Local energies of the spin-(1, ½) Heisenberg ladder with unequal legs, and with single-ion anisotropy

Each cell n ∈ ℤ has spins aₙ and bₙ of lengths 1 and ½ (ħ = 1), and

H = Σₙ [aₙ·aₙ₊₁ + 0.5 bₙ·bₙ₊₁ + 1.5 aₙ·bₙ + 2 (aᶻₙ)²].

Bound the ground-state energy per cell, e, by Barta's inequality with Jastrow functions.

Bounds are rounded outwards (lower ones down, upper ones and ⟨H⟩ up), but values after ≈ are rounded to the nearest. Gaps come from the printed bounds.

Turning a₁, b₂, a₃, b₄, … by π about z leaves no positive off-diagonal element. The ground state is then nonnegative, so for any ψ > 0, e is an average of the local energy Hψ/ψ per cell over configurations, and at least its minimum. For spins of length s and z component m, put ψ = φ Π √binomial(2s, s + m). A step from m to m ± 1 then contributes s ∓ m in place of a square root. A pattern lists the sites in the order a₁, b₁, a₂, … and repeats. In patterns, +, 0 and − are m = 1, 0 and −1.

For φ = 1 the local energy is 3.875 on +↑, 0.875 on +↓, −1.625 on 0↑, 1.875 on +↑+↓, −1.875 on +↓0↑, −3.625 on +↓−↑ and −2.125 on 0↑0↓, and a search of all patterns finds nothing lower than −3.625.

For φ = Πₙ u^((aᶻₙ)²), lowering aᶻₙ and raising aᶻₙ₊₁ multiplies φ by u^(−2aᶻₙ + 2aᶻₙ₊₁ + 2); lowering bᶻₙ and raising bᶻₙ₊₁, by 1; lowering aᶻₙ and raising bᶻₙ, by u^(−2aᶻₙ + 1) (with the values before the move).

pattern | local energy | at u = 6/5
+↑ | 3.875 | 3.8750
+↓ | 2.375 − 1.5u⁻¹ | 1.1250
0↑ | 0.125 − 0.75u − u² | −2.2150
+↑+↓ | 2.625 − 0.75u⁻¹ | 2.0000
+↓−↑ | −0.125 − 2u⁻² − 1.5u⁻¹ | −2.7639
0↑0↓ | −0.375 − 0.75u − u² | −2.7150

Each piece of the local energy depends on at most three consecutive spins, so a configuration is a path through overlapping words, and the lowest is a cycle. The table shows a few, including the lowest from a search of them all, the pattern +↓−↑, so e ≥ −199/72 ≈ −2.7639.

For φ = Πₙ u^(2 aᶻₙbᶻₙ) v^(2 bᶻₙaᶻₙ₊₁), lowering aᶻₙ and raising aᶻₙ₊₁ multiplies φ by u^(−2bᶻₙ + 2bᶻₙ₊₁) v^(−2bᶻₙ₋₁ + 2bᶻₙ); lowering bᶻₙ and raising bᶻₙ₊₁, by u^(−2aᶻₙ + 2aᶻₙ₊₁) v^(−2aᶻₙ₊₁ + 2aᶻₙ₊₂); lowering aᶻₙ and raising bᶻₙ, by u^(2aᶻₙ − 1) v^(−2bᶻₙ₋₁ + 2aᶻₙ₊₁).

pattern | local energy | at u = 22/23, v = 25/21
+↑ | 3.875 | 3.8750
+↓ | 2.375 − 1.5uv³ | −0.0457
0↑ | −0.875 − 0.75u⁻¹v | −1.8084
+↑+↓ | 2.625 − 0.75uv | 1.7710
+↑−↓ | 1.625 − 0.25u⁻⁴v⁴ − 2u⁻²v² | −2.0729
+↓−↑ | 0.125 − 1.5uv⁻³ − 2u²v⁻² − 0.25u⁴v⁻⁴ | −2.1207
0↑0↓ | −0.375 − 0.5(u⁻²v² + u²v⁻²) − 0.75u⁻¹v⁻¹ | −2.13093

With words of five spins, the search finds no cycle below the pattern 0↑0↓, so e ≥ −2.1310.

For φ = Πₙ u^((aᶻₙ)²) v^(2 aᶻₙbᶻₙ) w^(aᶻₙaᶻₙ₊₁) t^(2 bᶻₙbᶻₙ₊₁), lowering aᶻₙ and raising aᶻₙ₊₁ multiplies φ by u^(−2aᶻₙ + 2aᶻₙ₊₁ + 2) v^(−2bᶻₙ + 2bᶻₙ₊₁) w^(−aᶻₙ₋₁ + aᶻₙ − aᶻₙ₊₁ + aᶻₙ₊₂ − 1); lowering bᶻₙ and raising bᶻₙ₊₁, by v^(−2aᶻₙ + 2aᶻₙ₊₁) t^(−2bᶻₙ₋₁ + 2bᶻₙ₊₂); lowering aᶻₙ and raising bᶻₙ, by u^(−2aᶻₙ + 1) v^(2aᶻₙ − 1) w^(−aᶻₙ₋₁ − aᶻₙ₊₁) t^(2bᶻₙ₋₁ + 2bᶻₙ₊₁).

pattern | local energy | at u = 7/9, v = 7/9, w = 4/5, t = 9/10
+↑ | 3.875 | 3.8750
+↓ | 2.375 − 1.5u⁻¹vw⁻²t⁻² | −0.5185
0↑ | 0.125 − 0.75uv⁻¹t⁻² − u²w⁻¹ | −1.5571
+↑+↓ | 2.875 − 0.75u⁻¹vw⁻²t² − 0.25t² | 1.7233
+↓−↑ | 0.125 − 2u⁻²v²w³ − 1.5u⁻¹vw²t² − 0.25v⁴t² | −1.7507
0↑0↓ | −0.125 − 0.25t² − 0.75uv⁻¹t² − 0.5(u²v⁻²w⁻¹ + u²v²w⁻¹) | −1.7887
+↑+↑−↓−↓ | 2.75 − u⁻²v⁻²w⁻¹ − 0.125v⁻⁴t⁻² | −1.0875
+↓0↓0↑−↑ | 0.375 − 0.5(u⁻²v²w + w) − 0.75u⁻¹vw − 0.0625(t⁻² + v⁴t⁻²) − 0.375uv⁻¹w⁻¹ − 0.125(u²v⁻²w + u²v²w⁻³) | −1.7885
+↓0↓0↑−↑0↑0↓ | −5/24 − 0.5(u⁻¹vt⁻² + uv⁻¹w⁻¹) − (1/12)t⁻² − (1/6)(u²v⁻²w + u²v²w⁻³) | −1.8060

With words of seven spins, the search finds no cycle below the pattern +↓0↓0↑−↑0↑0↓, so e ≥ −1.8060.

A matrix-product state of bond dimension 32 gives e ≤ −1.549. Each row below optimizes one factor for every product of z components of its type and of even degree. Distances count places in the order above. The factors printed above were simplified, so a row of the same type can do better. A gap is the distance to −1.549 as a fraction of that bound's depth below the infinite-temperature energy of 4/3.

products | factors | e ≥ | gap | some lowest patterns | ⟨H⟩ in ψ | time
one site | 1 | −2.739 | 41% | +↓−↑, 0↑0↓ | −0.640 | 0.01 s
pairs, distance ≤ 1 | 3 | −2.121 | 20% | +↑−↓, +↓−↑, 0↑0↓ | −0.847 | 0.02 s
pairs, distance ≤ 2 | 5 | −1.757 | 7.2% | +↓−↑, 0↑0↓, +↑+↑−↓−↓ | −1.401 | 0.04 s
pairs, distance ≤ 3 | 7 | −1.746 | 6.8% | +↓−↑, 0↑0↓, +↓0↓0↓ | −1.406 | 0.07 s
pairs, distance ≤ 4 | 9 | −1.745 | 6.8% | +↓−↑, 0↑0↓, +↑+↑−↓−↓ | −1.416 | 0.4 s
degree ≤ 4, distance ≤ 2 | 9 | −1.749 | 6.9% | +↑−↓, +↓−↑, 0↑0↓ | −1.401 | 0.06 s
degree ≤ 4, distance ≤ 3 | 19 | −1.691 | 4.9% | +↓−↑, 0↑0↓, +↑−↓0↑+↓−↑0↓ | −1.424 | 0.4 s

So local energies and that state give −1.691 ≤ e ≤ −1.549. The lower bound comes from the optimized factors of the row “degree ≤ 4, distance ≤ 3”, by a separate certificate that is not printed. For comparison, locally translation-invariant density matrices on seven spins give e ≥ −1.626 (1 s), a gap of 0.077, which is 1.8 times narrower than the 0.142 of local energies. Altogether, with those density matrices, −1.626 ≤ e ≤ −1.549.